Testing a trial state with one node for a quartic single well

(a) A particle on the line has H = −d²/dx² + V with V = x⁴/4 − x³/2 (ħ²/2m = 1). E₀ < E₁ < … are its levels. The state ψ = (x − 1)φ with φ = e^(−(x − 1)²/2) has as many nodes as the eigenfunction of E₁, and mean energy C. Prove or refute the claim E₁ ≤ C.
(b) As in (a), with V = 4x⁴ − x³/2, ψ = (x − 1/5)φ and φ = e^(−x²).

Bounds are rounded outwards (lower ones down, upper ones up), and C is rounded towards E₁. Gaps and percentages come from the rounded numbers as printed.

(a) The variational principle covers the trial state only if it is orthogonal to the exact lowest state. Here ψ′/φ = 2x − x². Averaging over the normalized φ², x is Gaussian with mean 1 and variance 1/2, so ⟨x⟩ = 1, ⟨x²⟩ = 3/2, ⟨x³⟩ = 5/2, ⟨x⁴⟩ = 19/4, ⟨x⁵⟩ = 39/4 and ⟨x⁶⟩ = 173/8. Then
  norm = ⟨x² − 2x + 1⟩ = 3/2 − 2 + 1 = 1/2
  kinetic = ⟨x⁴ − 4x³ + 4x²⟩ = 19/4 − 10 + 6 = 3/4
  potential = ⟨x⁶/4 − x⁵ + 5x⁴/4 − x³/2⟩ = 173/32 − 39/4 + 95/16 − 5/4 = 11/32
so C = (3/4 + 11/32)/(1/2) = 35/16 > 2.187.

Let ξ = P exp(−∫W dx) have one node. States that vanish at ξ's node form a subspace of codimension one, on which Barta's argument works on each side, so E₁ ≥ inf U with U = Hξ/ξ = V + W′ − W² + (2WP′ − P″)/P. W is chosen to cancel the pole, and primes mean d/dx. Take P = x − 3/4 and W = 3x/4 − 9/16. Then
  2WP′ − P″ = 3x/2 − 9/8 = (3/2)(x − 3/4)
  V + W′ − W² = x⁴/4 − x³/2 − 9x²/16 + 27x/32 + 111/256
  U = x⁴/4 − x³/2 − 9x²/16 + 27x/32 + 495/256
  U − 6/5 = x⁴/4 − x³/2 − 9x²/16 + 27x/32 + 939/1280 = (1/4)(x² − x − 5/3)² + (1/48)(x + 1/4)² + 109/2880 ≥ 0
so E₁ ≥ 6/5 = 1.2.

A second Ritz value is always an upper bound. Take φ = e^(−(x − 1/2)²/2) and the orthogonal χ = (x − 1/2)φ. Matrix elements are taken as (g, Hh) = ∫(g′h′ + Vgh). Averaging over the normalized φ², x is Gaussian with mean 1/2 and variance 1/2, so ⟨x⟩ = 1/2, ⟨x²⟩ = 3/4, ⟨x³⟩ = 7/8, ⟨x⁴⟩ = 25/16, ⟨x⁵⟩ = 81/32 and ⟨x⁶⟩ = 331/64. Then
  (φ, Hφ) = ⟨x⁴/4 − x³/2 + x² − x + 1/4⟩ = 25/64 − 7/16 + 3/4 − 1/2 + 1/4 = 29/64
  (φ, Hχ) = ⟨x⁵/4 − 5x⁴/8 + 5x³/4 − 3x²/2 − x/4 + 3/8⟩ = 81/128 − 125/128 + 35/32 − 9/8 − 1/8 + 3/8 = −1/8
  (χ, Hχ) = ⟨x⁶/4 − 3x⁵/4 + 25x⁴/16 − 17x³/8 − x²/2 + 3x/2 + 9/16⟩ = 331/256 − 243/128 + 625/256 − 119/64 − 3/8 + 3/4 + 9/16 = 117/128
  ‖χ‖² = ⟨x² − x + 1/4⟩ = 3/4 − 1/2 + 1/4 = 1/2
The Ritz values solve (E − 29/64)(E − 117/64) = 1/32, so E₀ ≤ 73/64 − √((11/16)² + 1/32) = 73/64 − √129/16 < 0.431 and E₁ ≤ 73/64 + √((11/16)² + 1/32) = 73/64 + √129/16 < 1.851. That is less than C, so the claim is true here.

So 1.200 ≤ E₁ ≤ 1.851, a gap of 46% of the spacing E₁ − E₀ (1.43). Numerically (uncertified) E₁ ≈ 1.7783. On the same scale the lower bound misses it by 40%, and the upper by 5.1%.

(b) Here ψ′/φ = −2x² + 2x/5 + 1. Averaging over the normalized φ², x is Gaussian with mean 0 and variance 1/4, so ⟨x⟩ = 0, ⟨x²⟩ = 1/4, ⟨x³⟩ = 0, ⟨x⁴⟩ = 3/16, ⟨x⁵⟩ = 0 and ⟨x⁶⟩ = 15/64. Then
  norm = ⟨x² − 2x/5 + 1/25⟩ = 1/4 + 1/25 = 29/100
  kinetic = ⟨4x⁴ − 8x³/5 − 96x²/25 + 4x/5 + 1⟩ = 3/4 − 24/25 + 1 = 79/100
  potential = ⟨4x⁶ − 21x⁵/10 + 9x⁴/25 − x³/50⟩ = 15/16 + 27/400 = 201/200
so C = (79/100 + 201/200)/(29/100) = 359/58 > 6.189.

The harmonic potential V₀ = 25x²/4 − 5x/12 has levels eₙ = (5/2)(2n + 1) − 1/144. Since
  V − V₀ + 13/5 = 4x⁴ − x³/2 − 25x²/4 + 5x/12 + 13/5 = 4(x² − x/16 − 4/5)² + (43/320)(x + 8/129)² + 382/9675 ≥ 0
min–max gives E₁ ≥ 1079/144 − 13/5 = 3523/720.

Take φ = e^(−4x²/3) and the orthogonal χ = xφ. Averaging over the normalized φ², x is Gaussian with mean 0 and variance 3/16, so ⟨x⟩ = 0, ⟨x²⟩ = 3/16, ⟨x³⟩ = 0, ⟨x⁴⟩ = 27/256, ⟨x⁵⟩ = 0 and ⟨x⁶⟩ = 405/4096. Then
  (φ, Hφ) = ⟨4x⁴ − x³/2 + 64x²/9⟩ = 27/64 + 4/3 = 337/192
  (φ, Hχ) = ⟨4x⁵ − x⁴/2 + 64x³/9 − 8x/3⟩ = −27/512
  (χ, Hχ) = ⟨4x⁶ − x⁵/2 + 64x⁴/9 − 16x²/3 + 1⟩ = 405/1024 + 3/4 − 1 + 1 = 1173/1024
  ‖χ‖² = ⟨x²⟩ = 3/16
The Ritz values solve (E − 337/192)(E − 391/64) = 243/16384, so E₀ ≤ 755/192 − √((209/96)² + 243/16384) < 1.752 and E₁ ≤ 755/192 + √((209/96)² + 243/16384) < 6.113. That is less than C, so the claim is true here.

So 4.893 ≤ E₁ ≤ 6.113, a gap of 28% of the spacing E₁ − E₀ (4.34). Numerically (uncertified) E₁ ≈ 6.0183. On the same scale the lower bound misses it by 26%, and the upper by 2.2%.